A lower bound worked in full for H₂GeF with Ge–F at 3.5 Å, (3e, 3o)

The model geometry is Cs, with these bond lengths in Å: Ge–F 1.75; each Ge–H 1.55. Angles: H1–Ge–H2 113°, H1–Ge–F 106°. From there Ge–F is set to 3.5 Å, the pieces moving rigidly. H is the Coulomb Hamiltonian of 3 electrons in the 3 natural orbitals of a ²A′ CASSCF/cc-pVDZ solution, with 20 inner orbitals (14 a′, 6 a″) kept full.

Orbitals (Cs labels; main atomic weights):
1 (a′): on Ge; Ge 4s 55%, Ge 4p 43%
2 (a′): F 2p
3 (a′): Ge 4p

With E_pq = Σ_σ a†_pσ a_qσ, and leaving out the constant energy of the nuclei and inner orbitals, H = Σ h_pq E_pq + ½ Σ (pq|rs)(E_pq E_rs − δ_qr E_ps). The integrals below, rounded to whole millihartrees (mEh), define this finite model, whose lower bounds say nothing about the continuum. Those not related to them by permutation symmetry are zero.
h₁₁ = −968, h₂₂ = −1153, h₃₃ = −744, h₁₂ = 21, h₁₃ = 32, h₂₃ = −2
(11|11) = 426, (22|22) = 943, (33|33) = 423, (11|22) = 168, (11|33) = 399, (22|33) = 168
(12|12) = 2, (13|13) = 92, (23|23) = 1
(11|12) = 13, (11|13) = −1, (11|23) = 3, (12|13) = 3, (12|22) = −35, (12|23) = 1, (12|33) = 12, (13|22) = −30, (13|23) = 5, (13|33) = −1, (22|23) = −20, (23|33) = 4

Enclose its lowest doublet energy E by a trial state and a certificate short enough to check.

Energy bounds are rounded outwards (lower ones down, upper ones up), and floors on eigenvalues and the certificate's constant are rounded down. Gaps come from the printed energies.

The determinant Φ with occupations |210⟩ has E₀ = 2h₁₁ + h₂₂ + (11|11) + 2(11|22) − (12|12) = −2329. These orthogonal functions have its spin:
E₃₁²Φ/2, with coupling to Φ (13|13) = 92, lies −2h₁₁ + 2h₃₃ − (11|11) + (33|33) − 2(11|22) + 2(22|33) + (12|12) − (23|23) = 446 above it
On Φ and these, H − E₀ has the lower triangle [0; 92, 446]. The coefficients 1, −0.2 give E ≤ −2329 − 18.96/1.04 ≤ −2347.23. Full CI, which is numerically exact, gives E ≤ −2347.482, so the correlation energy E₀ − E is 18.482 mEh.

On 3 electrons, H is a sum over pairs of K = (h + h′)/2 + v, where h and h′ act on the pair's two electrons and v is their repulsion. A doublet has on average 1.5 singlet and 1.5 triplet pairs. Each costs at least K's lowest eigenvalue for its spin (the D condition). The normalized pair 11 has 2×(−968)/2 + 426 = −542.0, and 12 has (−968 − 1153)/2 + 168 ± 2. Here are K's blocks, as rounded lower triangles, each with a floor on its eigenvalues that was proved by exact elimination.
Singlet 11, 12, 13, 22, 23, 33: [−542.0; 33.2, −890.5; 21.2, 5.0, −365.0; 2.0, −34.6, 1.4, −210.0; 4.2, −13.0, 27.5, −29.7, −779.5; 92.0, 7.1, 21.2, 1.0, 4.2, −321.0] ≥ −897.4
Triplet 12, 13, 23: [−894.5; −1.0, −549.0; 15.0, 17.5, −781.5] ≥ −896.5
So E ≥ −1.5×897.4 − 1.5×896.5 ≥ −2690.9, a gap of 1858% of the correlation energy.

Holes give the Q condition. The full shell has the Fock elements F₁₁ = −968 + 426 + 2×168 − 2 + 2×399 − 92 = 498, F₂₂ = −1153 + 943 + 2×168 − 2 + 2×168 − 1 = 459, F₃₃ = −744 + 423 + 2×399 − 92 + 2×168 − 1 = 720, F₁₂ = 18, F₁₃ = −31 and F₂₃ = −15, and the energy tr(h + F) = −1188. Its 3 holes have −F for h and the same repulsion, and form 1.5 singlet and 1.5 triplet pairs.
Singlet 11, 12, 13, 22, 23, 33: [−72.0; 5.7, −308.5; 20.5, 13.5, −118.0; 2.0, −62.2, 1.4, 484.0; 4.2, −13.5, 8.0, −17.7, −420.5; 92.0, 7.1, 20.5, 1.0, 16.3, −297.0] ≥ −425.5
Triplet 12, 13, 23: [−312.5; 7.5, −302.0; 15.5, −2.0, −422.5] ≥ −424.8
So E ≥ −1188 − 1.5×425.5 − 1.5×424.8 ≥ −2463.5, a gap of 628%.

Subtracting squares first does better. Let γ_pq = ⟨E_pq⟩ and Γ_pq,rs = Σ_στ ⟨a†_pσ a†_qτ a_sτ a_rσ⟩ = Γ_qp,sr = Γ_rs,pq in a real state, so that ⟨H⟩ = Σ h_pq γ_pq + ½ Σ (pr|qs) Γ_pq,rs. ‖B‖² is ⟨B†B⟩ summed over any spin components, and P†_pq = a†_p↑a†_q↓ + a†_q↑a†_p↓ (one term if p = q).
s₁ = ‖P†₂₂ − 0.06P†₁₂‖² = 1.0072 − 0.0036γ₁₁ − 1.0036γ₂₂ + 0.12γ₁₂ + 0.0036Γ₁₂,₁₂ + 0.0036Γ₁₂,₂₁ + 0.5Γ₂₂,₂₂ − 0.12Γ₁₂,₂₂
s₂ = ‖P†₁₁ + 0.2P†₃₃ + 0.08P†₁₂ + 0.02P†₂₃‖² = 1.0536 − 1.0064γ₁₁ − 0.0068γ₂₂ − 0.0404γ₃₃ − 0.16γ₁₂ − 0.0032γ₁₃ − 0.008γ₂₃ + 0.5Γ₁₁,₁₁ + 0.0064Γ₁₂,₁₂ + 0.0064Γ₁₂,₂₁ + 0.0004Γ₂₃,₂₃ + 0.0004Γ₂₃,₃₂ + 0.02Γ₃₃,₃₃ + 0.16Γ₁₁,₁₂ + 0.04Γ₁₁,₂₃ + 0.2Γ₁₁,₃₃ + 0.0032Γ₁₂,₂₃ + 0.0032Γ₁₂,₃₂ + 0.032Γ₁₂,₃₃ + 0.008Γ₂₃,₃₃
s₃ = ‖P†₁₁ + 0.55P†₁₃ + 0.2P†₃₃‖² = 1.645 − 1.3025γ₁₁ − 0.3425γ₃₃ − 1.32γ₁₃ + 0.5Γ₁₁,₁₁ + 0.3025Γ₁₃,₁₃ + 0.3025Γ₁₃,₃₁ + 0.02Γ₃₃,₃₃ + 1.1Γ₁₁,₁₃ + 0.2Γ₁₁,₃₃ + 0.22Γ₁₃,₃₃
s₄ = ‖P†₁₂ + 0.2P†₂₃ − 0.09P†₁₁ − 0.01P†₃₃‖² = 2.0882 − 1.0081γ₁₁ − 1.04γ₂₂ − 0.0401γ₃₃ + 0.18γ₁₂ − 0.4γ₁₃ + 0.004γ₂₃ + 0.00405Γ₁₁,₁₁ + Γ₁₂,₁₂ + Γ₁₂,₂₁ + 0.04Γ₂₃,₂₃ + 0.04Γ₂₃,₃₂ + 0.00005Γ₃₃,₃₃ − 0.18Γ₁₁,₁₂ − 0.036Γ₁₁,₂₃ + 0.0009Γ₁₁,₃₃ + 0.4Γ₁₂,₂₃ + 0.4Γ₁₂,₃₂ − 0.02Γ₁₂,₃₃ − 0.004Γ₂₃,₃₃

In ⟨H⟩ − 522.3s₁ − 178.4s₂ − 42.2s₃ − 10s₄, these coefficients change:
constant: −1.0072×522.3 − 1.0536×178.4 − 1.645×42.2 − 2.0882×10 ≥ −804.33
γ₁₁: −968 + 0.0036×522.3 + 1.0064×178.4 + 1.3025×42.2 + 1.0081×10 ≈ −721.53
γ₂₂: −1153 + 1.0036×522.3 + 0.0068×178.4 + 1.04×10 ≈ −617.21
γ₃₃: −744 + 0.0404×178.4 + 0.3425×42.2 + 0.0401×10 ≈ −721.94
γ₁₂: 42 − 0.12×522.3 + 0.16×178.4 − 0.18×10 ≈ 6.07
γ₁₃: 64 + 0.0032×178.4 + 1.32×42.2 + 0.4×10 ≈ 124.27
γ₂₃: −4 + 0.008×178.4 − 0.004×10 ≈ −2.61
Γ₁₁,₁₁: 213 − 0.5×178.4 − 0.5×42.2 − 0.00405×10 ≈ 102.66
Γ₁₂,₁₂: 168 − 0.0036×522.3 − 0.0064×178.4 − 10 ≈ 154.98
Γ₁₂,₂₁: 2 − 0.0036×522.3 − 0.0064×178.4 − 10 ≈ −11.02
Γ₁₃,₁₃: 399 − 0.3025×42.2 ≈ 386.23
Γ₁₃,₃₁: 92 − 0.3025×42.2 ≈ 79.23
Γ₂₂,₂₂: 471.5 − 0.5×522.3 = 210.35
Γ₂₃,₂₃: 168 − 0.0004×178.4 − 0.04×10 ≈ 167.53
Γ₂₃,₃₂: 1 − 0.0004×178.4 − 0.04×10 ≈ 0.53
Γ₃₃,₃₃: 211.5 − 0.02×178.4 − 0.02×42.2 − 0.00005×10 ≈ 207.09
Γ₁₁,₁₂: 26 − 0.16×178.4 + 0.18×10 ≈ −0.74
Γ₁₁,₁₃: −2 − 1.1×42.2 = −48.42
Γ₁₁,₂₃: 6 − 0.04×178.4 + 0.036×10 ≈ −0.78
Γ₁₁,₃₃: 92 − 0.2×178.4 − 0.2×42.2 − 0.0009×10 ≈ 47.87
Γ₁₂,₂₂: −70 + 0.12×522.3 ≈ −7.32
Γ₁₂,₂₃: 2 − 0.0032×178.4 − 0.4×10 ≈ −2.57
Γ₁₂,₃₂: −60 − 0.0032×178.4 − 0.4×10 ≈ −64.57
Γ₁₂,₃₃: 10 − 0.032×178.4 + 0.02×10 ≈ 4.49
Γ₁₃,₃₃: −2 − 0.22×42.2 ≈ −11.28
Γ₂₃,₃₃: 8 − 0.008×178.4 + 0.004×10 ≈ 6.61
Sharing each, unrounded, among its equal moments gives new integrals, and a new K.
Singlet 11, 12, 13, 22, 23, 33: [−516.21; 1.62, −525.41; 9.70, 5.35, −256.27; 2.00, −3.03, 1.41, −196.51; −0.55, −2.50, 18.52, −29.21, −501.52; 47.87, 3.18, 35.96, 1.00, 3.75, −307.76] ≥ −527.20
Triplet 12, 13, 23: [−503.37; −0.65, −414.73; −0.07, 8.52, −502.57] ≥ −503.40
So E ≥ −804.33 − 1.5×527.20 − 1.5×503.40 = −2350.23, a gap of 15%, and with the short trial state −2350.23 ≤ E ≤ −2347.23.

What each square buys, with the weights optimized afresh each time:
square | E ≥ with those up to it | E ≥ with all but it
s₁ | −2371.8 | −2586
s₂ | −2362.7 | −2365.1
s₃ | −2351.2 | −2362.7
s₄ | −2350.2 | −2351.2

A semidefinite program over all squares of aa, a†a† and a†a (DQG) certifies −2347.491 (a gap of 0.049%, in 0.04 s). Adding T1 and T2′, the sums of two squares of cubic operators whose three-electron terms cancel, gives −2347.483 (exact but for rounding).